Necessary and sufficient conditions for the well e^(−r) − e^(−4r) to bind

In the continuum in three dimensions, H = −∇² − g v(r) (ħ = 1, mass ½), with v(r) = e^(−r) − e^(−4r). For angular momenta ℓ = 0, 1, 2, 3, 4, 6 and 15, bound the coupling at which the first bound state appears.

Bounds and their coefficients are rounded outwards (lower bounds down, sufficient couplings up). The table of lower bounds and the errors come from the printed numbers.

With t = ln r and λ = ℓ + ½, a sector binds exactly when some w(t), which stands for √r times the radial function, has ∫(w′² + λ²w²) dt < g∫q w² dt, where q = r²v. Hölder's inequality and the sharp Sobolev inequality on the line then require g^p I(p) ≥ C(2λ)^(2p−1), with I(p) = ∫q^p dt and C = p^p Γ(p)²/((p − 1)^(p−1) Γ(2p)) (Glaser–Martin–Grosse–Thirring). p = 1 is Bargmann's condition.

I(1) = ∫ [r e^(−r) − r e^(−4r)] dr = 1 − 1/16 = 15/16 = 0.9375, so g ≥ 32λ/15
I(5/4) = ∫ r^(3/2) (e^(−r) − e^(−4r))^(5/4) dr ≈ 0.718014, so g ≥ 3.3609λ^(6/5)
I(3/2) = ∫ r²(e^(−r) − e^(−4r))^(3/2) dr ≈ 0.561584, so g ≥ 3.7517λ^(4/3)
I(2) = ∫ [r³e^(−2r) − 2r³e^(−5r) + r³e^(−8r)] dr = 3/8 − 12/625 + 3/2048 = 457299/1280000 ≈ 0.357265, so g ≥ 3.8637λ^(3/2)
I(3) = ∫ [r⁵e^(−3r) − 3r⁵e^(−6r) + 3r⁵e^(−9r) − r⁵e^(−12r)] dr = 40/243 − 5/648 + 40/59049 − 5/124416 = 4762625/30233088 ≈ 0.157530, so g ≥ 3.5753λ^(5/3)
I(4) = ∫ [r⁷e^(−4r) − 4r⁷e^(−7r) + 6r⁷e^(−10r) − 4r⁷e^(−13r) + r⁷e^(−16r)] dr ≈ 0.0736861, so g ≥ 3.2933λ^(7/4)
I(6) = ∫ [r¹¹e^(−6r) − 6r¹¹e^(−9r) + 15r¹¹e^(−12r) − 20r¹¹e^(−15r) + 15r¹¹e^(−18r) − 6r¹¹e^(−21r) + r¹¹e^(−24r)] dr ≈ 0.0175510, so g ≥ 2.9267λ^(11/6)
p → ∞ is Hardy's bound. q peaks at r ≈ 2.01, where dq/dr = 2r(2r − 1)e^(−4r) − r(r − 2)e^(−r) vanishes, and q ≤ 0.54003 gives g ≥ 1.8517λ².

The resulting lower bounds on g are:
ℓ | p = 1 | 5/4 | 3/2 | 2 | 3 | 4 | 6 | ∞
0 | 1.06 | 1.462 | 1.488 | 1.36 | 1.12 | 0.979 | 0.821 | 0.462
1 | 3.20 | 5.46 | 6.44 | 7.098 | 7.02 | 6.69 | 6.15 | 4.16
2 | 5.33 | 10.0 | 12.7 | 15.2 | 16.464 | 16.36 | 15.70 | 11.5
3 | 7.46 | 15.1 | 19.9 | 25.2 | 28.84 | 29.495 | 29.09 | 22.6
4 | 9.60 | 20.4 | 27.8 | 36.8 | 43.8 | 45.78 | 46.12 | 37.4
6 | 13.8 | 31.7 | 45.5 | 64.0 | 80.9 | 87.1 | 90.51 | 78.2
15 | 33.0 | 90.1 | 144 | 235 | 344 | 398 | 445 | 444

Martin's s-wave condition is g² ∫v dr ∫r²v dr ≥ 1. Here ∫v dr = 1 − 1/4 = 3/4 = 0.75 and ∫r²v dr = 2 − 1/32 = 63/32 = 1.96875, so g ≥ 0.82.

Any trial w gives a sufficient coupling, the left side's integral over the right's. Calogero's has a kink at r = R, and the Sobolev optimizers are smooth.
ℓ = 0: √min(r/R, R/r) with R = 1.8 gives 1/0.57959, or 1.73. √sech(ln(r/1.8)) gives (3π/8)/0.783739, or 1.5032.
ℓ = 1: min(r/R, R/r)^(3/2) with R = 1.9 gives 3/0.305498, or 9.83. sech(3 ln(r/1.9)/2) gives 4/0.553051, or 7.233.
ℓ = 2: min(r/R, R/r)^(5/2) with R = 2 gives 5/0.20104, or 24.9. sech²(5 ln(r/1.9)/4) gives 8/0.483502, or 16.546.
ℓ = 3: min(r/R, R/r)^(7/2) with R = 2 gives 7/0.14836, or 47.2. sech³(7 ln(r/1.9)/6) gives (64/5)/0.432932, or 29.566.
ℓ = 4: min(r/R, R/r)^(9/2) with R = 2 gives 9/0.11711, or 76.9. sech⁵(9 ln(r/1.9)/10) gives (1536/77)/0.430069, or 46.39.
ℓ = 6: min(r/R, R/r)^(13/2) with R = 2 gives 13/0.082086, or 158.4. sech⁵(13 ln(r/2)/10) gives (6656/231)/0.316555, or 91.03.
ℓ = 15: min(r/R, R/r)^(31/2) with R = 2.1 gives 31/0.034699, or 894. sech⁸(31 ln(r/2)/16) gives (1015808/12155)/0.174214, or 479.8.

A validated node count gives the true thresholds, and relative errors are measured from the middle of its interval. The table has them for the better upper bound and for the best finite p above. Its last columns share out the latter's loss, unless that is negligible, between the two inequalities, in the true state (uncertified).
ℓ | between | upper bound's error | p | its error | Hölder's share | Sobolev's
0 | 1.49985 and 1.49986 | 0.22% | 3/2 | 0.79% | 80% | 20%
1 | 7.1812 and 7.1813 | 0.72% | 2 | 1.2% | 61% | 39%
2 | 16.5173 and 16.5174 | 0.17% | 3 | 0.32% | 66% | 34%
3 | 29.5392 and 29.5393 | 0.091% | 4 | 0.15% | 68% | 32%
4 | 46.256 and 46.257 | 0.29% | 6 | 0.30% | 57% | 43%
6 | 90.792 and 90.793 | 0.26% | 6 | 0.31% | 55% | 45%
15 | 474.48 and 474.49 | 1.1% | 6 | 6.2% | 52% | 48%